Ising model on the oblique lattice, with J₁, J₂, J₃ and Y

The infinite oblique lattice consists of the integer points (x, y), with metric R² = 3x² + 2xy + 4y². Each site has a spin σ = ±1, and H = Σ J σᵢσⱼ + Σ Y σᵢσⱼσₖσₗ, counting each pair once, with couplings labelled by symmetry class. Y acts on every image of the parallelogram (0,0), (1,0), (−1,1), (0,1) (1 per site).

class | R² | example | pairs per site
1 | 3 | (0,0) to (1,0) | 1
2 | 4 | (0,0) to (0,1) | 1
3 | 5 | (1,0) to (0,1) | 1

Bound the ground-state energy per site, E₀, for (J₁, J₂, J₃, Y) = (−8, 2, −5, 4), (−5, −1, 4, 3) and (5, 3, 2, 2).

With spatial averages C = ⟨σᵢσⱼ⟩ and U = ⟨σᵢσⱼσₖσₗ⟩, the energy per site is E = J₁C₁ + J₂C₂ + J₃C₃ + YU. An inequality that holds in every state of a small cluster can be averaged over all the cluster's symmetry images. That makes it a linear constraint on these moments in any configuration, periodic or not. Below, a, b, c, … are the values on a cluster's sites, in order, and brackets give the classes of their pairs. Each step adds a constraint that the last optimum violates, and minimizes E again. The steps were picked from a wider search, with the final certificate known.

For (−8, 2, −5, 4), E = −8C₁ + 2C₂ − 5C₃ + 4U. Term by term, E ≥ −19 at the moments (C₁, C₂, C₃, U) = (1, −1, 1, −1).
On the triangle a (0,0), b (1,0), c (0,1) [ab in class 1; ac in 2; bc in 3], ⟨(a−b+c)²⟩ = 3 − 2C₁ + 2C₂ − 2C₃ ≥ 1, as the sum is odd, so L₁ = 1 − C₁ + C₂ − C₃ ≥ 0. It was −2 at the last optimum; now linear programming gives E ≥ −15 at (1, 1, 1, −1).
On the parallelogram a (0,0), b (1,0), c (−1,1), d (0,1), add these lines, whose means follow the arrows:
  −(ab + cd) → −2C₁
  abcd → U
Over 2⁴ states the least sum is −1, so L₂ = 1 − 2C₁ + U ≥ 0. It was −2; now E ≥ −9 at (0, 0, 1, −1).
On the sites of L₂, add:
  −(ac + bd) → −2C₃
  abcd → U
Over 2⁴ states the least sum is −1, so L₃ = 1 − 2C₃ + U ≥ 0. It was −2; now E ≥ −7 at (1, 1, 1, 1).
The certificate is E + 7 = 2L₁ + 3L₂ + L₃ + (1 − C₃), in which no term is negative. From above, a search of periodic cells suggests σ = +1 everywhere. Per cell 0 of 1, 0 of 1 and 0 of 1 pairs are antiparallel, which matches the optimum, so E₀ = −7.
Relative to the ordering energy (a uniformly random configuration’s energy minus this one’s), 7, the gap went 171%, 114%, 29%, 0, and dropping one constraint reopens it to 57% (L₁), 71% (L₂) or 29% (L₃). For general couplings the multipliers are J₂ on L₁, (−J₁ − J₂)/2 on L₂, (J₁ + J₂ + 2Y)/2 on L₃ and −J₁ − 2J₂ − J₃ − 2Y on (1 − C₃). Varying J₃ alone, the proof holds for J₃ ≤ −4. Above −4 the structure is beaten by σ = −1 only where x + 2y ≡ 0, 1 mod 4 (4-site cell), with moments (0, −1, 0, −1).

For (−5, −1, 4, 3), E = −5C₁ − C₂ + 4C₃ + 3U. With L₁ to L₃, E ≥ −8 at (0, 1, −1, −1).
On the sites of L₁, (b+c−a)² ≥ 1 gives L₄ = 1 − C₁ − C₂ + C₃ ≥ 0. It was −1; now E ≥ −7 at (0, 0, −1, −1).
On the sites of L₂, add:
  ac + bd → 2C₃
  abcd → U
Over 2⁴ states the least sum is −1, so L₅ = 1 + 2C₃ + U ≥ 0. It was −2; now E ≥ −5 at (1, −1, −1, 1).
The certificate is E + 5 = 2L₂ + L₄ + L₅ + (1 + C₃). Take σ = −1 only where y ≡ 0 mod 2 (2-site cell). Per cell 0 of 2, 2 of 2 and 2 of 2 pairs are antiparallel, which matches the optimum, so E₀ = −5.
Relative to the ordering energy, 5, the gap went 60%, 40%, 0, and dropping one constraint reopens it to 60% (L₂), 40% (L₄) or 40% (L₅). As C₁ = 1 − (1/2)L₂ + (1/2)L₅ − (1 + C₃), and C₁ ≤ 1 always, any configuration within ε of E₀ has 1 − ε ≤ C₁ ≤ 1.

For (5, 3, 2, 2), E = 5C₁ + 3C₂ + 2C₃ + 2U. With L₁ to L₅, E ≥ −10 at (−1, −1, 0, −1).
On the sites of L₁, (a+b+c)² ≥ 1 gives L₆ = 1 + C₁ + C₂ + C₃ ≥ 0. It was −1; now E ≥ −7 at (−1, 0, 0, −1).
On the sites of L₂, add:
  ab + cd → 2C₁
  abcd → U
Over 2⁴ states the least sum is −1, so L₇ = 1 + 2C₁ + U ≥ 0. It was −2; now E ≥ −5 at (0, −1, 0, −1).
The certificate is E + 5 = (1/4)L₅ + (3/2)L₆ + (7/4)L₇ + (3/2)(1 + C₂). Take σ = −1 only where x + 2y ≡ 0, 1 mod 4 (4-site cell). Per cell 2 of 4, 4 of 4 and 2 of 4 pairs are antiparallel, which matches the optimum, so E₀ = −5.
Relative to the ordering energy, 5, the gap went 100%, 40%, 0, and dropping one constraint reopens it to 60% (L₆) or 40% (L₇). Dropping just L₅ costs nothing. For general couplings the multipliers are (J₃ + 2Y − J₁)/4 on L₅, (J₁ + J₃ − 2Y)/2 on L₆, (J₁ − J₃ + 2Y)/4 on L₇ and (2J₂ + 2Y − J₁ − J₃)/2 on (1 + C₂). Varying J₂ alone, the proof holds for J₂ ≥ 3/2. Below 3/2 the structure is beaten by σ = −1 only where x ≡ 0 mod 2 (2-site cell), with moments (−1, 1, −1, 1).

The searches whose results were kept took 0.5 s.